Which solvable potential comes closest to the arctan-regularized Coulomb potential?

In the continuum in three dimensions, H = −½∇² + V(r) in atomic units, with V(r) = −arctan(r)/r. With n radial nodes, bound the levels (n = 0, ℓ = 1), (n = 0, ℓ = 2), (n = 1, ℓ = 1) and (n = 2, ℓ = 0) by pointwise comparison with solvable potentials. Errors, in brackets, are relative to the binding energy.

Bounds are rounded outwards (lower ones down, upper ones up). Errors and the gap come from the printed numbers.

Let U be V plus the centrifugal term. If U − W ≥ c everywhere, min–max puts each level above c plus W's level, and U − W ≤ c puts it below. Each c is proved in interval arithmetic, for rounded parameters. Only some of the forms tried are listed. On each side the last is the best, leaving aside any that barely improves on a simpler one. Errors are measured from the middle of the node count's interval.

For n = 0, ℓ = 1, U = −arctan(r)/r + 1/r², and a validated node count gives −0.19238 < E < −0.19237.
- The Coulomb form, W = ½[s(s − 1)/r² − b/r], has the level ½[−b²/(2n + 2s)²]. With s = 2 and b = 2.12: W = 1/r² − 1.06/r and U − W ≥ −0.0668, tightest at r ≈ 3.7. Adding ½[−(2.12/4)²] ≈ −0.1405 gives E ≥ −0.208 (8.1%).
- The Pöschl–Teller form, W = ½[α²s(s − 1)/sinh²(αr) − α²b(b + 1) sech²(αr)], has the level ½[−α²(b − s − 2n)²] if b > s + 2n. With α = 0.25, s = 1.62 and b = 2.84: W = 0.0313875/sinh²(0.25r) − 0.3408 sech²(0.25r) and U − W ≥ −0.15206, tightest at r ≈ 2.2 and 5.7. Adding ½[−(0.25·1.22)²] ≈ −0.04651 gives E ≥ −0.1986 (3.2%).
- From below, the search found no gain from moving s away from 2 in the Coulomb form.
- Pöschl–Teller, with α = 0.16, s = 2 and b = 5.6: W = 0.0256/sinh²(0.16r) − 0.473088 sech²(0.16r) and U − W ≤ 0.0004, tightest at r ≈ 4.4 and ∞. Adding ½[−(0.16·3.6)²] ≈ −0.1659 gives E ≤ −0.165 (14%).
- Kratzer, with s = 2.52 and b = 3.11: W = 1.9152/r² − 1.555/r and U − W ≤ 0.00035, tightest at r ≈ 3.2. Adding ½[−(3.11/5.04)²] ≈ −0.19038 gives E ≤ −0.1900 (1.2%).
- The trigonometric Rosen–Morse form, W = ½[s(s − 1)α²/sin²(αr) − bα cot(αr)], has the level ½[−b²/(2n + 2s)² + α²(n + s)²] inside a wall at π/α. With α = 0.058, s = 2.44 and b = 2.88: W = 0.0059098752/sin²(0.058r) − 0.08352 cot(0.058r) and U − W ≤ −0.02705, tightest at r ≈ 5.5. Adding ½[0.14152² − (2.88/4.88)²] ≈ −0.16413 gives E ≤ −0.1911 (0.66%).
The gap is 3.9%. This is how far the two best curves lie from U:
r | 1.6 | 2.8 | 4.6 | 6.9 | 9.7
probability inside r | 2% | 14% | 51% | 85% | 98%
Pöschl–Teller, below | 0.0156 | 0.0029 | 0.0017 | 0.0027 | 0.0208
trigonometric Rosen–Morse, above | 0.0058 | 0.0002 | 0.0001 | 0.0002 | 0.0020

For n = 0, ℓ = 2, U = −arctan(r)/r + 3/r², and a validated node count gives −0.108828 < E < −0.108827.
- Coulomb, with s = 3 and b = 2.58: W = 3/r² − 1.29/r and U − W ≥ −0.01985, tightest at r ≈ 7.0. Adding ½[−(2.58/6)²] ≈ −0.09245 gives E ≥ −0.1123 (3.2%).
- Pöschl–Teller, with α = 0.14, s = 2.24 and b = 3.89: W = 0.02722048/sinh²(0.14r) − 0.18641658 sech²(0.14r) and U − W ≥ −0.08434, tightest at r ≈ 4.3 and 9.8. Adding ½[−(0.14·1.65)²] ≈ −0.02668 gives E ≥ −0.1111 (2.1%).
- Pöschl–Teller, with α = 0.096, s = 3 and b = 7.53: W = 0.027648/sinh²(0.096r) − 0.2959759872 sech²(0.096r) and U − W ≤ 0.0001, tightest at r ≈ 7.8 and ∞. Adding ½[−(0.096·4.53)²] ≈ −0.0946 gives E ≤ −0.094 (14%).
- Kratzer, with s = 3.37 and b = 3.15: W = 3.99345/r² − 1.575/r and U − W ≤ 0.000631, tightest at r ≈ 5.9. Adding ½[−(3.15/6.74)²] ≈ −0.109212 gives E ≤ −0.10858 (0.23%).
- Trigonometric Rosen–Morse, with α = 0.014, s = 3.35 and b = 3.1: W = 0.000771505/sin²(0.014r) − 0.0217 cot(0.014r) and U − W ≤ −0.002744, tightest at r ≈ 9.2. Adding ½[0.0469² − (3.1/6.7)²] ≈ −0.105940 gives E ≤ −0.10868 (0.14%).

For n = 1, ℓ = 1, U = −arctan(r)/r + 1/r², and a validated node count gives −0.099003 < E < −0.099002.
- Coulomb, with s = 2 and b = 2.58: W = 1/r² − 1.29/r and U − W ≥ −0.01985, tightest at r ≈ 7.0. Adding ½[−(2.58/6)²] ≈ −0.09245 gives E ≥ −0.1123 (13%).
- Pöschl–Teller, with α = 0.16, s = 1.43 and b = 4.52: W = 0.00787072/sinh²(0.16r) − 0.31936512 sech²(0.16r) and U − W ≥ −0.09169, tightest at r ≈ 2.2 and 11. Adding ½[−(0.16·1.09)²] ≈ −0.01521 gives E ≥ −0.1069 (8.0%).
- Pöschl–Teller, with α = 0.07, s = 2 and b = 9.18: W = 0.0049/sinh²(0.07r) − 0.22895838 sech²(0.07r) and U − W ≤ 0.00014, tightest at r ≈ 11 and ∞. Adding ½[−(0.07·5.18)²] ≈ −0.065739 gives E ≤ −0.0655 (34%).
- Kratzer, with s = 2.54 and b = 3.13: W = 1.9558/r² − 1.565/r and U − W ≤ 0.00011, tightest at r ≈ 4.5 and ∞. Adding ½[−(3.13/7.08)²] ≈ −0.09772 gives E ≤ −0.0976 (1.4%).
- Trigonometric Rosen–Morse, with α = 0.025, s = 2.47 and b = 2.99: W = 0.00113465625/sin²(0.025r) − 0.037375 cot(0.025r) and U − W ≤ −0.009196, tightest at r ≈ 12. Adding ½[0.08675² − (2.99/6.94)²] ≈ −0.089047 gives E ≤ −0.09824 (0.77%).

For n = 2, ℓ = 0, U = −arctan(r)/r, and a validated node count gives −0.08448 < E < −0.08447.
- Coulomb, with s = 1 and b = 2.58: W = −1.29/r and U − W ≥ −0.01985, tightest at r ≈ 7.0. Adding ½[−(2.58/6)²] ≈ −0.09245 gives E ≥ −0.1123 (33%).
- Pöschl–Teller, with α = 0.19, s = 0.75 and b = 5.38: W = −0.003384375/sinh²(0.19r) − 0.61955542 sech²(0.19r) and U − W ≥ −0.09845, tightest at r ≈ 0.90 and 12. Adding ½[−(0.19·0.63)²] ≈ −0.00716 gives E ≥ −0.1057 (25%).
- Pöschl–Teller, with α = 0.051, s = 1 and b = 11: W = −0.171666 sech²(0.051r) and U − W ≤ 0.00022, tightest at r ≈ 15 and ∞. Adding ½[−(0.051·6)²] ≈ −0.046818 gives E ≤ −0.0465 (45%).
- Kratzer, with s = 1.96 and b = 3.12: W = 0.9408/r² − 1.56/r and U − W ≤ 0, tightest at r = ∞. Adding ½[−(3.12/7.92)²] ≈ −0.07759 gives E ≤ −0.0775 (8.3%).
- Trigonometric Rosen–Morse, with α = 0.037, s = 1.74 and b = 2.76: W = 0.0008813622/sin²(0.037r) − 0.05106 cot(0.037r) and U − W ≤ −0.02109, tightest at r ≈ 15. Adding ½[0.13838² − (2.76/7.48)²] ≈ −0.05850 gives E ≤ −0.0795 (5.9%).

By these comparisons, the step from (n = 0, ℓ = 2) up to (n = 1, ℓ = 1) is between 0.001 and 0.013, which proves their order.